Is there a complete gap above band 1 of a hexagonal lattice with plane group p3?

An atom in the infinite continuum has H = −∇² + V with

V = −0.3 [cos x + cos y + cos(x − y)] − 0.3 [sin x − sin y − sin(x − y)] + 0.2 [sin(2x − y) − sin(x − 2y) − sin(x + y)] + 0.1 [sin 2x − sin 2y − sin(2x − 2y)].

The coordinates are the phases bᵢ·r of the cell's reciprocal basis, so ∇² = ∂x² + ∂x∂y + ∂y², with energies in units of ħ²b₁²/2m. Reciprocal vectors G = (h, j) have integer entries, and |G|² = h² + hj + j². Bound Δ = min E₂(k) − max E₁(k), over the whole Brillouin zone of the primitive cell.

Bounds are rounded outwards (lower ones down, upper ones up), and squared distances are rounded up. Percentages and bounds on Δ come from the printed numbers, unless marked “before rounding” or “by slope”.

Term by term V ≥ −(0.3×3 + 0.3×3 + 0.2×3 + 0.1×3) = −2.7, and subdividing the cell proves V ≥ v = −0.901. Treated as separate oscillators (uncertified), the wells give Δ ≈ 0.53.

well at (in units of π) | per primitive cell | V | curvatures κ | quanta √(2κ) | lowest level
(0, 0) | 1 | −0.900 | 0.450, 0.450 | 0.949, 0.949 | 0.049
(2/3, 4/3) | 1 | −0.589 | 0.684, 0.684 | 1.17, 1.17 | 0.581

Symmetry and time reversal leave 1/6 of the zone, a triangle with corners Γ = (0, 0), K′ = (2/3, −1/3) and K = (1/3, 1/3), where |k|² ≤ 1/3. Plane waves up to a cutoff give upper bounds. On the rest H(k) ≥ d(G) = (|G| − |k|max)² − 0.901. If every d exceeds 0.7, subtracting Σ V|G⟩⟨G|V/(d − 0.7) over them (Schur) gives a lower matrix, whose levels below 0.7 are lower bounds at every k. Where a coarse search puts the edges, the two matrices give:

G² up to | waves | least d | E₁ at K′ | E₂ at K′
3 | 13 | (√4 − 0.577)² − 0.901 ≈ 1.1 | [−0.177, −0.064] | [0.086, 0.176]
4 | 19 | (√7 − 0.577)² − 0.901 ≈ 3.4 | [−0.0838, −0.0768] | [0.1533, 0.1608]
13 | 55 | (√16 − 0.577)² − 0.901 ≈ 10.8 | [−0.080546, −0.080540] | [0.156552, 0.156560]

With 55 waves, the symmetry points and corners show that Δ ≤ 0.157 + 0.081 = 0.238:

k | levels for V = 0 | E₁ | E₂
Γ | 0, 1 (×6) | [−0.214, −0.213] | [0.557, 0.558]
M = (1/2, 0) | 1/4 (×2) | [−0.103, −0.102] | [0.172, 0.173]
K′ | 1/3 (×3) | [−0.081, −0.080] | [0.156, 0.157]

In between, use that H(k) − |k|² is affine in k. Cut the domain into six cells and freeze the lowest state of each centre. Its energy is at least E₁ and convex in k, so the corners prove E₁ ≤ −0.026:

corners | top Ritz value there
Γ, (1/3, −1/6), (1/6, 1/6) | −0.204, −0.146, −0.146
(1/6, 1/6), (1/3, −1/6), (1/3, 1/12) | −0.150, −0.145, −0.116
(1/6, 1/6), (1/3, 1/12), K | −0.137, −0.118, −0.026
(1/3, −1/6), (1/2, 0), (1/3, 1/12) | −0.134, −0.069, −0.120
(1/3, −1/6), K′, (1/2, 0) | −0.117, −0.037, −0.074
(1/3, 1/12), (1/2, 0), K | −0.106, −0.089, −0.044

For E₂, cut the domain afresh, and in each cell add to the lower matrix a large multiple of the projector on the centre's lowest state. That has rank one, so the least eigenvalue μ is still at most E₂. For any point c, μ − |k − c|² is concave in k, so its least value at the corners bounds the whole cell. With rounded entries this gives E₂ ≥ 0.120:

corners | μ there | c | squared distance to c | least difference
Γ, (1/3, −1/6), (1/6, 1/6) | 0.556, 0.293, 0.292 | (0.25, 0) | 0.063, 0.021, 0.021 | 0.271
(1/6, 1/6), (1/3, −1/6), (1/3, 1/12) | 0.295, 0.294, 0.211 | (1/3, 1/12) | 0.021, 0.063, 0 | 0.211
(1/6, 1/6), (1/3, 1/12), K | 0.284, 0.216, 0.125 | K | 0.084, 0.063, 0 | 0.125
(1/3, −1/6), (1/2, 0), (1/3, 1/12) | 0.286, 0.144, 0.217 | (1/2, 0) | 0.084, 0, 0.021 | 0.144
(1/3, −1/6), K′, (1/2, 0) | 0.270, 0.132, 0.156 | (0.61, −0.21) | 0.067, 0.012, 0.034 | 0.120
(1/3, 1/12), (1/2, 0), K | 0.203, 0.168, 0.135 | (0.38, 0.23) | 0.031, 0.040, 0.009 | 0.126

Conversely, E₁ ≥ −0.080546 at K′ and E₂ ≤ 0.156560 at K, so Δ ≤ 0.237106. The slack is the distance to that, as a share of its size. Now bisect the worst cell repeatedly, each half keeping its parent's bound if that is better. Here the corner values and distances aren't rounded. For comparison, the last column uses only that √(E + 0.901) has slope at most 1 in k, with at least as many cells.

cells | max E₁ ≤ | min E₂ ≥ | Δ ≥ | slack | time | Δ ≥, by slope
1 + 1 | 0.029 | 0.018 | −0.011 | 105% | 9 ms | −0.904
6 + 6 | −0.026 | 0.121 | 0.147 | 38% | 70 ms | −0.398
24 + 24 | −0.0785 | 0.1552 | 0.2337 | 1.4% | 0.4 s | −0.066
100 + 100 | −0.080540 | 0.156552 | 0.237092 | 0.0059% | 1.3 s | 0.111

So 0.237092 ≤ Δ ≤ 0.237106, and the gap is complete. Before rounding, the cutoff's uncertainty in the two levels behind the upper bound makes up nearly all of this interval. Discarding the cells whose bounds rule them out puts the maximum within 0.0091 of K′ and the minimum within 0.0091 of K, up to symmetry. The oscillator estimate is about 2.2 times the gap.

The same proof at other depths gives:

V scaled by | max E₁ | min E₂ | Δ
0.25 | [0.249, 0.251] | [0.277, 0.278] | [0.026, 0.029]
0.5 | [0.150, 0.152] | [0.259, 0.260] | [0.107, 0.110]
0.75 | [0.039, 0.041] | [0.210, 0.212] | [0.169, 0.173]
1 | [−0.080546, −0.080540] | [0.156552, 0.156560] | [0.237092, 0.237106]